A one-dimensional cluster ABCD with contact forces

The real line holds one particle A of mass 1, one particle B of mass 1, one particle C of mass 1 and one particle D of mass 1. H = Σpᵢ²/2mᵢ + Σgᵢⱼδ(xᵢ − xⱼ) over six pairs (ħ = 1), where g(AB) = 0, g(AC) = −1, g(AD) = 0, g(BC) = 0, g(BD) = −1 and g(CD) = −1. Is ABCD stable, and where is the bottom E of its spectrum?

Decimal bounds, including those on the margin of stability, are rounded outwards (lower ones down, upper ones up). Percentages come from the printed bounds.

A pair of reduced mass μ has the cusp exp(−κ|x|), with κ = −μg: κ(AB) = 0 × 1/2 = 0, κ(AC) = 1 × 1/2 = 1/2, κ(AD) = 0 × 1/2 = 0, κ(BC) = 0 × 1/2 = 0, κ(BD) = 1 × 1/2 = 1/2 and κ(CD) = 1 × 1/2 = 1/2. So AC is bound at −½ × 1/2 × 1 = −1/4, BD is bound at −½ × 1/2 × 1 = −1/4 and CD is bound at −½ × 1/2 × 1 = −1/4.

Hall–Post: the internal kinetic energy is the sum of the pairs' relative ones with weights (mᵢ + mⱼ)/4, and each weight divides that pair's energy. That gives E ≥ −(1/4)/(1/2) − (1/4)/(1/2) − (1/4)/(1/2) = −3/2 = −1.5000.

Barta: E is at least the least Hψ/ψ of any positive ψ. The product ψ of the six cusps cancels every δ, and decays in each gap at the rate a = Σκ of the pairs spanning it. With vᵢ = −∂ᵢ ln ψ/mᵢ, the twelve orderings up to reflection have
ordering | a | v | Hψ/ψ = −Σ½mv² | probability
ABCD | 1/2, 1, 1 | −1/2, −1/2, 0, 1 | −3/4 | 1/16
ABDC | 1/2, 1, 1 | −1/2, −1/2, 0, 1 | −3/4 | 1/16
ACBD | 1/2, 1/2, 1 | −1/2, 0, −1/2, 1 | −3/4 | 1/8
ACDB | 1/2, 1/2, 1/2 | −1/2, 0, 0, 1/2 | −1/4 | 1/4
ADBC | 1/2, 3/2, 1 | −1/2, −1, 1/2, 1 | −5/4 | 1/24
ADCB | 1/2, 3/2, 1/2 | −1/2, −1, 1, 1/2 | −5/4 | 1/12
BACD | 1/2, 1, 1 | −1/2, −1/2, 0, 1 | −3/4 | 1/16
BADC | 1/2, 1, 1 | −1/2, −1/2, 0, 1 | −3/4 | 1/16
BCAD | 1/2, 3/2, 1 | −1/2, −1, 1/2, 1 | −5/4 | 1/24
BDAC | 1/2, 1/2, 1 | −1/2, 0, −1/2, 1 | −3/4 | 1/8
CABD | 1, 1/2, 1 | −1, 1/2, −1/2, 1 | −5/4 | 1/16
CBAD | 1, 3/2, 1 | −1, −1/2, 1/2, 1 | −5/4 | 1/48
The least value, in ADBC, ADCB, BCAD, CABD and CBAD, proves E ≥ −5/4 = −1.2500. The probabilities go as 1/Πa, and averaging gives E ≤ −3/4 = −0.7500.

The v need not be a gradient. Squaring ∂ᵢ + mᵢvᵢ proves E ≥ −max Σ½mv² whenever the separation speeds of two neighbours, before and after their exchange, add up to at least −2g: 0 for AB, 2 for AC, 0 for AD, 0 for BC, 2 for BD and 2 for CD. The optimum rounds to this, with v reversed and negated in mirror images.
ordering | v | Σ½mv²
ABCD | −0.55, −0.47, −0.05, 1.06 | 0.82475
ABDC | −0.52, −0.6, 0.11, 1 | 0.82125
ACBD | −0.72, 0.07, −0.35, 1 | 0.8229
ACDB | −0.88, −0.23, 0.22, 0.87 | 0.8163
ADBC | −0.4, −0.82, 0.47, 0.77 | 0.8231
ADCB | −0.48, −0.78, 0.77, 0.47 | 0.8263
BACD | −0.52, −0.6, 0.11, 1 | 0.82125
BADC | −0.55, −0.47, −0.05, 1.06 | 0.82475
BCAD | −0.4, −0.82, 0.47, 0.77 | 0.8231
BDAC | −0.72, 0.07, −0.35, 1 | 0.8229
CABD | −0.82, 0.39, −0.4, 0.81 | 0.8203
CBAD | −0.82, −0.4, 0.39, 0.81 | 0.8203
In ACDB, for instance, AC has 0.65 + 1.35 = 2 with CADB, CD has 0.45 + 1.55 = 2 with ADCB and DB has 0.65 + 1.35 = 2 with ACBD. Hence E ≥ −0.8263.

For an upper bound, let the rate in a gap depend freely on the two groups that it separates: a = 0.62 for A–BCD, 0.62 for B–ACD, 0.98 for C–ABD, 0.98 for D–ABC, 1.1 for AB–CD, 0.7 for AC–BD and 1.4 for AD–BC.
ordering | probability, rounded to sum to 1 | v | Σ½mv² | contacts Σga
ABCD | 0.0718 | −0.62, −0.48, 0.12, 0.98 | 0.7948 | −0.98
ABDC | 0.0718 | −0.62, −0.48, 0.12, 0.98 | 0.7948 | −1.1 − 0.98 = −2.08
ACBD | 0.1128 | −0.62, −0.08, −0.28, 0.98 | 0.7148 | −0.62 − 0.98 = −1.6
ACDB | 0.1783 | −0.62, −0.08, 0.08, 0.62 | 0.3908 | −0.62 − 0.7 − 0.62 = −1.94
ADBC | 0.0564 | −0.62, −0.78, 0.42, 0.98 | 1.065 | −1.4
ADCB | 0.0891 | −0.62, −0.78, 0.78, 0.62 | 0.9928 | −1.4
BACD | 0.0718 | −0.62, −0.48, 0.12, 0.98 | 0.7948 | −1.1 − 0.98 = −2.08
BADC | 0.0718 | −0.62, −0.48, 0.12, 0.98 | 0.7948 | −0.98
BCAD | 0.0564 | −0.62, −0.78, 0.42, 0.98 | 1.065 | −1.4
BDAC | 0.1128 | −0.62, −0.08, −0.28, 0.98 | 0.7148 | −0.62 − 0.98 = −1.6
CABD | 0.0713 | −0.98, 0.28, −0.28, 0.98 | 1.039 | −0.98 − 0.98 = −1.96
CBAD | 0.0357 | −0.98, −0.42, 0.42, 0.98 | 1.137 | 0
The unrounded entries give E ≤ −0.7862, and sums of 3, 8 and 24 such functions give −0.7902, −0.7947 and −0.7986 (1.0 s).

Against E ≤ −0.7986, relative gaps are 88% for Hall–Post, 57% for Barta and 3.0% for the unrounded v, whose bound is −0.8222 (30 ms). Uncertified, the optimum's multipliers (and the trial state) give probability 0.123 (0.158) to ACDB, 0.108 (0.108) to ACBD and 0.108 (0.107) to BDAC, the trial state's three likeliest orderings, while ⟨δ⟩ is 0.23 (0.27) for AB, 0.54 (0.52) for AC, 0.30 (0.32) for AD, 0.30 (0.33) for BC, 0.54 (0.53) for BD and 0.57 (0.55) for CD.

The same bound on the fragments gives thresholds of at least −0.5359 for A + BCD, at least −0.5359 for B + ACD, −1/2 for AC + BD, at least −0.2501 for C + ABD, at least −0.2501 for D + ABC, −1/4 for AB + CD and 0 for AD + BC. So ABCD is stable, by at least 0.2627, or about 33% of |E|.